The two lowest [3,1]Pᵉ levels of four electrons on a many-valley donor of charge 18, by Lehmann's method

In an isotropic effective-mass model, four electrons with spin and valley labels are bound to a fixed charge Z = 18. In the continuum and in effective hartree, H = Σᵢ(pᵢ²/2 − 18/rᵢ) + Σᵢ<ⱼ 1/rᵢⱼ. The sector [3,1]Pᵉ has an orbital function of Young symmetry [3,1] (three electrons can share an orbital, but not four), L = 1 and even parity, with multiplets at E₁ ≤ E₂ ≤ …. Enclose E₁ and E₂.

Bounds and ranges are rounded outwards (lower ends down, upper ends up), with c and η rounded up. Gaps and the last table's ranges come from the printed numbers.

For a large nuclear charge Z, first-order perturbation theory gives:
order as Z → ∞ | configuration | energy | at Z = 18
1 | 1s²2p² | −(5/4)Z² + 1.7944Z | −372.70
2 | 1s²2p3p | −(85/72)Z² + 1.4022Z | −357.26
3 | 1s²2p3p | −(85/72)Z² + 1.4534Z | −356.34

Lehmann's method needs a proved count of the [3,1]Pᵉ levels below some ρ. Bazley's inequality 1/r₁₂ ≥ P(P r₁₂ P)⁻¹P gives solvable Hamiltonians below H, where P projects on pairs from a set of hydrogenic and compact Slater-type orbitals. All omitted orbitals of each l are lowered to the first of them (marked ≥) and feel no repulsion, so the lowest state that uses one is infinitely degenerate, and caps every bound.
orbitals | states | cap (core + omitted orbitals) | E₁ ≥ | E₂ ≥ | E₃ ≥
no repulsion | – | – | −405 | −382.5 | −382.5
1s, 2p–3p | 17 | [2,1]P° + ≥4p at −359.321 | −379.723 | −362.794 | −362.420
1s, 2p–4p + 9 compact | 4374 | [2,1]P° + ≥5p at −352.276 | −375.147 | −358.927 | −358.314
1s, 2p–4p + 14 compact | 14852 | [2,1]P° + ≥5p at −352.132 | −374.854 | −358.715 | −358.078
1s, 2p–4p + 25 compact | 123893 | [2,1]P° + ≥5p at −352.003 | −374.557 | −358.500 | −357.829

From above, 500 Gaussians exp(−Σ aᵢⱼ rᵢ·rⱼ) times one component of u × v, with u and v linear in the rᵢ, projected on [3,1]Pᵉ, give E₁ ≤ −374.2695 and E₂ ≤ −358.209. E₁ and E₂ are at least 15 apart; E₂ and E₃ are at least 0.38 apart. So exactly two levels lie below ρ = −357.829.

If (H − x)(H − ρ)/(H + c) is negative on a j-dimensional trial space, with H + c > 0, at least j levels lie between x and ρ. For normalized Ritz vectors ψᵢ with values Uᵢ, the inverse is needed only on Rᵢ = (H − Uᵢ)ψᵢ, and only from above (Goerisch). Split H into kinetic and potential energy, T + V. In this sector H ≥ −374.557, so a dilation gives 0.83T + V ≥ −374.557/0.83. Hence H + c ≥ 0.17(T + 40) for c = 459 ≥ 0.17 × 40 + 374.557/0.83. Heat kernels then give a matrix η ≥ ⟨Rᵢ,(T + 40)⁻¹Rⱼ⟩. As (ρ + c)/0.17 ≤ 596, level i loses about 596ηᵢᵢ/(ρ − Uᵢ) while that is well below the spacings. Otherwise a higher vector's loss can drag down the levels beneath it. The proved bounds solve the whole 2×2 problem, in ball arithmetic.
15 Gaussians (2.0 s): U = −372.872, −356.424. The last isn't below ρ, so this count gives no lower bound.
50 Gaussians (9.9 s): U = −374.176, −357.442. The last isn't below ρ, so this count gives no lower bound.
180 Gaussians (95 s):
  U₁ = −374.263, ‖R₁‖² = 2780, η₁₁ = 0.00589, proved E₁ ≥ −374.481
  U₂ = −358.201, ‖R₂‖² = 3300, η₂₂ = 0.00768, proved E₂ ≥ −369.2
500 Gaussians (760 s):
  U₁ = −374.2695, ‖R₁‖² = 718, loss ≈ 596 × 2.90×10⁻⁴/16.4 = 0.011, proved E₁ ≥ −374.2800
  U₂ = −358.209, ‖R₂‖² = 914, loss ≈ 596 × 4.45×10⁻⁴/0.380 = 0.70, proved E₂ ≥ −358.900

Lower bounds with 500 Gaussians, and gaps relative to binding energies of about 28.9 and 12.9:
method | E₁ | E₂
comparison Hamiltonian | −374.557 (0.99%) | −358.500 (2.3%)
Lehmann without the weight 1/(H + c) | −2760 (8300%) | −417.9 (463%)
one vector, ρ = the next comparison level | −374.2803 (0.037%) | −358.900 (5.4%)
one vector, ρ = the bound just proved for the level above | −374.2805 (0.038%) | −358.900 (5.4%)
both vectors together | −374.2800 (0.036%) | −358.900 (5.4%)
For E₁, moving ρ from −358.500 to −357.829 by including the higher vector hardly changes the gap.

A core with L = 0 and even parity can't couple with a free electron to Pᵉ. The [3,1]Pᵉ continuum starts at the lowest [2,1]P° level of three electrons, which a separate calculation puts in [−345.350, −345.349]. The best enclosures follow, with each binding energy also written as 112.5/ν². The last two columns are the trial states', and uncertified.
i | Eᵢ | Eᵢ − E₁ | binding | ν | ⟨Σrᵢ⟩ | repulsion
1 | [−374.2800, −374.2695] | 0 | [28.919, 28.931] | [1.97194, 1.97236] | 0.810 | 29.17
2 | [−358.500, −358.209] | [15.76, 16.08] | [12.85, 13.16] | [2.923, 2.959] | 1.29 | 23.33